Quantum bond vibrations in a C₁₆H₁₄ skeleton with two six-membered rings

In a Su–Schrieffer–Heeger model without Coulomb terms, 16 π electrons in all, each of spin ½, move on 16 carbon atoms, bonded along 1–2–3–4–5–6–7–8–9–10–5, 2–11–12–13–14–15–16–11. The one-electron matrix h has −t on each of the 17 bonds, and each t is the coordinate of its own untruncated oscillator, with the potential (t − 1)²/κ and the quantum ω. In units of an unstrained bond's hopping, κ = 1 and ω = 0.2. Enclose the ground energy E, counted from the free oscillators' zero-point energy.

Bounds are rounded outwards (lower ones down, upper ones up), and both terms of a bond's energy are rounded so as to lower it. The tables' gaps come from the printed numbers.

At t = 1, det(x + h) = (x − 1)²(x + 1)²(x¹² − 15x¹⁰ + 84x⁸ − 217x⁶ + 259x⁴ − 124x² + 16). The occupied Hückel levels are −2.247, −2.112, −1.684, −1.312, −1.000, −1.000, −0.855, −0.446, which before rounding give −21.314. A Lewis structure that doubles 1–2, 3–4, 5–10, 6–7, 8–9, 11–16, 12–13, 14–15, at t = 2, gives E ≤ −8·3 = −24.

At any geometry the electrons' energy is at least −tr|X|, with X = h − μ, and tr|X| ≤ tr(A + XA⁻¹X)/2 for every matrix A > 0. That is quadratic in the t's, so H lies above a set of softened harmonic oscillators. For μ = 0 and a diagonal A, each atom adds −A/2. A bond gains −ct², with c the mean of 1/A on its two atoms, and its ground energy is −c/(1 − κc) + (ω/2)(√(1 − κc) − 1).
A = 2.5, as in McClelland's bound, gives E ≥ −16·1.25 − 17(0.6667 + 0.0226) = −31.7181. Better, take A = 1.8 on the one atom with one bond, 2.4 on the twelve atoms with two bonds and 2.8 on the three atoms with three bonds:
one bond of type 1–3: c = 115/252, 1 − κc = 137/252, energy −0.8395 − 0.0263
nine bonds of type 2–2: c = 5/12, 1 − κc = 7/12, energy −0.7143 − 0.0237
six bonds of type 2–3: c = 65/168, 1 − κc = 103/168, energy −0.6311 − 0.0217
one bond of type 3–3: c = 5/14, 1 − κc = 9/14, energy −0.5556 − 0.0199
So E ≥ −(1·1.8 + 12·2.4 + 3·2.8)/2 − 1·0.8658 − 9·0.738 − 6·0.6528 − 1·0.5755 = −31.5001.

From above, relaxing the bonds to t = 1 + κp, with p the bond order, moves the levels to −3.56, −3.43, −2.77, −2.10, −1.68, −1.68, −1.47, −1.00, at an elastic cost of 7.068. From the unrounded levels, that determinant gives E ≤ −28.306, and mixing in states with one phonon and one electron–hole pair gives E ≤ −28.423 (20 ms). The unrounded levels' HOMO–LUMO gap goes from 0.892 to 2.010. The tables give upper minus lower bound relative to the upper bound's gain over Hückel, here 7.109. The choice A = |X|, with μ at the Fermi level, makes the inequality exact at one geometry. At the relaxed one its diagonal is 1.69, 2.52, 2.12, 2.13, 2.49, 2.16, 2.23, 2.19, 2.23, 2.16, 2.46, 2.17, 2.23, 2.20, 2.23, 2.17. The first two rows are worked above, and each later bound is a separate certificate with a full matrix A.
A | E ≥ | gap
a number | −31.7181 | 46%
by number of bonds | −31.5001 | 43%
|X| with every t ≈ 1.62 | −30.585 | 30%
|X| at the relaxed geometry | −28.841 | 5.9%
optimized (6 ms) | −28.834 | 5.8%

At the relaxed geometry the comparison potential touches the true one and is convex, so for classical nuclei that geometry is the global minimum (to 10⁻⁶ in energy). The optimized A leaves frequencies of 0.55 to 0.80 times ω. Against the determinant it loses 0.528, 1.4% of that in the potential's minimum and 98.6% in zero-point energy, while the phonon admixture gains 0.117. Uncertified:
bonds | Hückel p | relaxed t | mean t in the lower bound
1–2, 3–4 | 0.81 | 1.89 | 1.86
2–3 | 0.44 | 1.33 | 1.35
2–11 | 0.37 | 1.30 | 1.30
4–5 | 0.43 | 1.34 | 1.35
5–6, 5–10 | 0.60 | 1.63 | 1.61
6–7, 9–10, 12–13, 15–16 | 0.68 | 1.68 | 1.67
7–8, 8–9, 13–14, 14–15 | 0.66 | 1.66 | 1.65
11–12, 11–16 | 0.62 | 1.64 | 1.62

one change | range of relaxed t | E ≥, relaxed A | E ≥, optimized A | E ≤ | gap
ω = 0.03 | as above | −28.387 | −28.387 | −28.325 | 0.88%
ω = 0.3 | as above | −29.108 | −29.092 | −28.475 | 8.6%
ω = 0.5 | as above | −29.643 | −29.597 | −28.570 | 14%
ω = 1 | as above | −30.978 | −30.810 | −28.763 | 27%
κ = 0.1 | 1.04 to 1.08 | −22.080 | −22.080 | −22.023 | 8.0%
κ = 0.2 | 1.07 to 1.17 | −22.842 | −22.841 | −22.733 | 7.6%
κ = 0.3 | 1.10 to 1.25 | −23.600 | −23.598 | −23.442 | 7.3%
κ = 1.2 | 1.34 to 2.08 | −30.328 | −30.319 | −29.852 | 5.5%
κ = 1.5 | 1.40 to 2.38 | −32.554 | −32.543 | −32.001 | 5.1%